The 4dδ level of BLi⁷⁺ at R = 3 bohr

An electron in ℝ³ has H = −½Δ − 5/r_A − 3/r_B in atomic units, with A and B fixed 3 apart. In ξ = (r_A+r_B)/3 and η = (r_B−r_A)/3, 4dδ has axial angular momentum m = 2, one node in ξ and no node in η. We enclose the 4dδ eigenvalue E.

Bounds are rounded outwards (lower ones down, upper ones up). Gaps and percentages come from the printed numbers, unless stated otherwise.

At R = 0 the level is the 4d state of charge 8, at −2. At large R, 4dδ becomes A's n = 4 parabolic state with n₁ = 1, n₂ = 0, at −25/32.

With E = −(2/9)p², 2r_Ar_B(H−E) splits into
X = −∂(ξ²−1)∂ + 4/(ξ²−1) + p²(ξ²−1) − 24ξ on ξ > 1 and Y = −∂(1−η²)∂ + 4/(1−η²) + p²(1−η²) − 6η on |η| < 1.
Let α be X's second eigenvalue, and β Y's lowest. Both grow with p, and they cancel at the p of 4dδ. So any p and λ with α ≥ λ ≥ −β prove E ≥ −(2/9)p², and the reverse inequalities prove the reverse.

For a lower bound take p = 2.56 and λ = −10.15, and put ν = 24/2p = 75/16 and x = 5.12(ξ−1). Expand in Laguerre functions, f = x e^(−x/2) Σ cₖLₖ⁽²⁾(x), whose squared norms go as the binomials C(k+2,2). X is the diagonal 10.24(k+3/2) − ν(ν−1) − 24, plus D†D with D = x d/dx + x/2 − 59/16, minus 10.24/(x+10.24). D†D is a sum of squares that link neighbouring k. The last term is −1 plus more squares, since f²x/(x+10.24) is the minimum of (f−d)² + xd²/10.24 over a second series d with coefficients dₖ. Dropping the squares that reach k ≥ 3 can only lower X + 10.15. It leaves a diagonal tail ≥ 13.9 and this form, exact in the proof and rounded here:
−16.78c₀² − 19.61c₁² + 22.23c₂² + (2.688c₀ + 3c₁)² + 3(1.688c₁ + 4c₂)² + (c₀ − d₀)² + 3(c₁ − d₁)² + 6(c₂ − d₂)² + 0.2930(d₀ − d₁)² + 1.172(d₁ − d₂)².
Gaussian elimination, here and below on the exact form, gives the pivots 1.29 (d₀), −9.33 (c₀), 4.40 (d₁), 5.59 (c₁), 6.73 (d₂), 1.59 (c₂). Each negative one counts an eigenvalue under λ, and with one negative pivot, α ≥ −10.15.

On series Σ (2l+1)uₗPₗ⁽²⁾(η) of associated Legendre functions, Y − 10.15 has the form Σ C(l+2,4)[(2l+1)(l²+l−16.15)uₗ² + 6(l+3)(uₗ−uₗ₊₁)² + 6.5536(l+3)(l+4)(uₗ−uₗ₊₂)²/(2l+3)]. Dropping the squares that reach l ≥ 6 leaves a tail ≥ 25.85 and this symmetric 4×4 band matrix:
l | diagonal | to l+1 | to l+2 | pivot
2 | 7.337 | −30 | −28.09 | 7.34
3 | 217.7 | −180 | −152.9 | 95.0
4 | 1358 | −630 | – | 335
5 | 6115 | – | – | 2229
With no negative pivot, β ≥ 10.15 and E ≥ −(2/9)(2.56)² ≥ −1.457.

For an upper bound keep every square, but set the coefficients with k ≥ 3 or l ≥ 6 to zero, which can only raise α and β. At p = 2.54, λ = −10.4 and ν = 600/127, X + 10.4 gives
−16.96c₀² − 20.39c₁² + 20.19c₂² + (2.724c₀ + 3c₁)² + 3(1.724c₁ + 4c₂)² + 6(0.7244c₂)² + (c₀ − d₀)² + 3(c₁ − d₁)² + 6(c₂ − d₂)² + 0.2953(d₀ − d₁)² + 1.181(d₁ − d₂)² + 2.953d₂²,
with pivots 1.30 (d₀), −9.31 (c₀), 4.41 (d₁), 5.39 (c₁), 9.68 (d₂), −2.83 (c₂), so α < −10.4. Y − 10.4 gives Σ C(l+2,4)[(2l+1)(l²+l−16.4)uₗ² + 6(l+3)(uₗ−uₗ₊₁)² + 6.4516(l+3)(l+4)(uₗ−uₗ₊₂)²/(2l+3)], which is about −29 at (u₂, u₃, u₄, u₅) = (21, 4, 1, 0). So β < 10.4 and E < −1.433.

Keeping N Laguerre and L Legendre terms, and tuning p, gives these bounds on E. The spreads are the distances between the two bounds on α, and on β, at the true p.
N | L | α spread | β spread | lower | upper | gap/(−E) | time
0 | 0 | – | – | −2.57 | none | – | 5 ms
3 | 2 | 0.06 | 7 | −1.86 | −1.42 | 30% | 7 ms
3 | 4 | 0.06 | 0.2 | −1.453 | −1.441 | 0.83% | 7 ms
4 | 6 | 9×10⁻⁵ | 0.0004 | −1.443087 | −1.443063 | 0.0017% | 7 ms
5 | 8 | 1×10⁻⁶ | 3×10⁻⁷ | −1.443066122 | −1.443066037 | 5.9×10⁻⁶% | 6 ms
The first row, with no squares, solves 10p + 12/p − 144/p² = 25. With long cuts but one whole group of squares omitted, the bound is −1.78 without p²(1−η²) (23% too low), −1.72 without D†D (19% too low), −1.70 without 6(1−η) (18% too low) and −1.458 without the differences of the dₖ (1.0% too low).

Uncertified, the eigenfunctions of X and Y for 4dδ have ⟨ξ⟩ = 2.037, ⟨ξ²⟩ = 4.813, ⟨η⟩ = 0.347 and ⟨η²⟩ = 0.239. So ⟨1/r_A⟩ = (2/3)(2.037 + 0.347)/(4.813 − 0.239) = 0.347, ⟨1/r_B⟩ = (2/3)(2.037 − 0.347)/(4.813 − 0.239) = 0.246. Their unrounded values give ⟨−½Δ⟩ = 1.03 and, by the virial theorem, dE/dR = 0.14.

Going through the components of 4d, cuts that reach a gap of 0.01% before rounding give:
level | ξ, η nodes | p | N | L | E
4dσ | 1, 2 | 3.2 | 4 | 8 | [−2.2485, −2.2482]
4dπ | 1, 1 | 2.7 | 4 | 7 | [−1.6725, −1.6724]
4dδ | 1, 0 | 2.5 | 4 | 6 | [−1.4431, −1.4430]
This proves 4dσ < 4dπ < 4dδ.